Ground-state bootstrap of an anharmonic well in a magnetic field

A spinless particle of unit mass and charge moves in ℝ², with ħ = 1, in a uniform field B = 1 across the plane. H = ½(p − A)² + V, with A = ½B(−y, x) and
  V = 0.5x² − 0.5y² + 0.5y⁴ + x²y².
Bound the ground energy E₀ on both sides.

Bounds, including those on V and trial energies, are rounded outwards (lower ones down, upper ones up). Widths, growth factors and percentages come from the printed numbers, and keep two significant digits.

Expanded,
  H = 0.5p_x² + 0.5p_y² − 0.5xp_y + 0.5yp_x + x²y² + 0.5y⁴ + 0.625x² − 0.375y².
Means are averaged over the symmetries (x, y) → (−x, −y); y → −y with complex conjugation. The equations of motion are
  i[H, x] = p_x + 0.5y
  i[H, y] = p_y − 0.5x
  i[H, p_x] = 0.5p_y − 2xy² − 1.25x
  i[H, p_y] = −0.5p_x − 2x²y − 2y³ + 0.75y
and stationarity gives
  O = xy: ⟨xp_y⟩ + ⟨yp_x⟩ − 0.5⟨x²⟩ + 0.5⟨y²⟩ = 0
  O = xp_x: ⟨p_x²⟩ + 0.5⟨xp_y⟩ + 0.5⟨yp_x⟩ − 2⟨x²y²⟩ − 1.25⟨x²⟩ = 0
  O = yp_y: ⟨p_y²⟩ − 0.5⟨xp_y⟩ − 0.5⟨yp_x⟩ − 2⟨x²y²⟩ − 2⟨y⁴⟩ + 0.75⟨y²⟩ = 0
No operator lowers the ground energy, so ⟨O†[H, O]⟩ ≥ 0:
  O = x − iy: −⟨xp_y⟩ + ⟨yp_x⟩ + 0.5⟨x²⟩ + 0.5⟨y²⟩ + 1 ≥ 0
  O = p_x + ip_y: −0.5⟨p_x²⟩ − 0.5⟨p_y²⟩ − 2⟨x²yp_x⟩ + 2⟨xy²p_y⟩ − 2⟨y³p_x⟩ + 1.25⟨xp_y⟩ + 0.75⟨yp_x⟩ + ⟨x²⟩ + 4⟨y²⟩ + 0.25 ≥ 0
  O = p_x − ip_y: 0.5⟨p_x²⟩ + 0.5⟨p_y²⟩ + 2⟨x²yp_x⟩ − 2⟨xy²p_y⟩ + 2⟨y³p_x⟩ − 1.25⟨xp_y⟩ − 0.75⟨yp_x⟩ + ⟨x²⟩ + 4⟨y²⟩ + 0.25 ≥ 0
  O = p_x − ix: −⟨p_x²⟩ + 0.5⟨xp_y⟩ − 0.5⟨yp_x⟩ − 2⟨x²y²⟩ − 1.25⟨x²⟩ + ⟨y²⟩ + 1.125 ≥ 0
  O = p_y − iy: −⟨p_y²⟩ + 0.5⟨xp_y⟩ − 0.5⟨yp_x⟩ − 2⟨x²y²⟩ − 2⟨y⁴⟩ + ⟨x²⟩ + 3.75⟨y²⟩ + 0.125 ≥ 0
Products of x and p are Weyl-ordered.

The lowest Landau level and V ≥ −0.126, which a sum of squares proves, give E₀ ≥ 0.374. With mixed moments, H equals 0.67 + x²y² + Σ v†Gv, where the positive pivots of G's Gaussian elimination show that it is a sum of squares:
  v = (y², 1), G = [0.5, −0.3475; −0.3475, 0.27], pivots ≈ 0.50, 0.028
    v†Gv = 0.5y⁴ − 0.695y² + 0.27
  v = (p_y, ip_x, iy, x), G = [0.5, −0.26, −0.39, −0.25; −0.26, 0.5, 0.25, 0.55; −0.39, 0.25, 0.32, 0.25; −0.25, 0.55, 0.25, 0.625], pivots ≈ 0.50, 0.36, 0.0097, 0.016
    v†Gv = 0.5p_x² + 0.5p_y² − 0.5xp_y + 0.5yp_x + 0.625x² + 0.32y² − 0.94
So E₀ ≥ 0.67.

By themselves, squares O†O with O above weight 2 add nothing, since their leading terms can't cancel. They count in the rows that impose both ⟨O†O⟩ ≥ 0 and ⟨O†[H, O]⟩ ≥ 0. The weights are 1 for x and y and 2 for each momentum. The table has the least and greatest ⟨H⟩ that the constraints allow, for all O up to a weight, from exactly checked semidefinite duals. The width between them is relative to E₀ − min V ≈ 1.21.

constraints | free moments | lower | upper | width | seconds
squares only | 9 | 0.71 | none | — | 0.04
both, weight 2 | 7 | 0.71 | 1.70 | 0.82 | 0.06
both, weight 3 | 15 | 1.0846 | 1.127 | 0.035 | 0.09
both, weight 4 | 24 | 1.088312 | 1.08881 | 4.1×10⁻⁴ | 0.2
both, weight 5 | 39 | 1.08833597 | 1.08833699 | 8.4×10⁻⁷ | 0.8

A trial state with 46 oscillator states a mode gives E₀ ≤ 1.08833604. With constraints left out at weight 4, each bound's distance from the opposite end of the best interval, [1.08833597, 1.08833604], grows by the factor in brackets:

restriction | lower | upper
momenta appear in no product | 1.077 (×470) | 1.51 (×890)
no product of two momenta | 1.08814 (×8.2) | 1.08906 (×1.5)
no O above weight 2 mixes variables | 1.075 (×550) | 1.146 (×120)
⟨O†[H, O]⟩ ≥ 0 only to weight 3, stationarity kept | 1.0846 (×160) | 1.127 (×82)
⟨O†O⟩ only to weight 3 | 1.0865 (×76) | 1.100 (×25)

With ⟨H⟩ at most the trial state's energy, the constraints bound other means, beside uncertified values.

mean of | certified at weight 4 | an optimum with squares only
L = xp_y − yp_x | [0.001640, 0.001731] | 0.031
x² + y² | [0.73489, 0.73512] | 1.12
x² − y² | [−0.00602, −0.00571] | −0.26
(x² + y²)² | [1.01406, 1.01444] | not fixed

The trial states (x + iy)ᵐ exp(−(x² + y²)/4v) have energies
  m = 0: 0.25/v + 0.25v + 2.5v² ≤ 1.109 at v = 0.35
  m = 1: 0.5/v − 0.5 + 0.5v + 7.5v² ≤ 1.989 at v = 0.31
At B = 0, weight 4 and a trial state put the ground energy in [0.994400, 0.994429], so the diamagnetic shift is in [0.0939069, 0.0939361]. Keeping the zero-field state adds B²⟨x² + y²⟩/8 ≈ 0.09695, which is 3.2% above the shift's upper bound. In other fields, at weight 4:

B | E₀ | ⟨xp_y − yp_x⟩
0.5 | [1.01835, 1.01903] | [0.0008, 0.0012]
1.5 | [1.19913, 1.19948] | [0.0020, 0.0026]
2 | [1.34381, 1.34405] | [0.0029, 0.0035]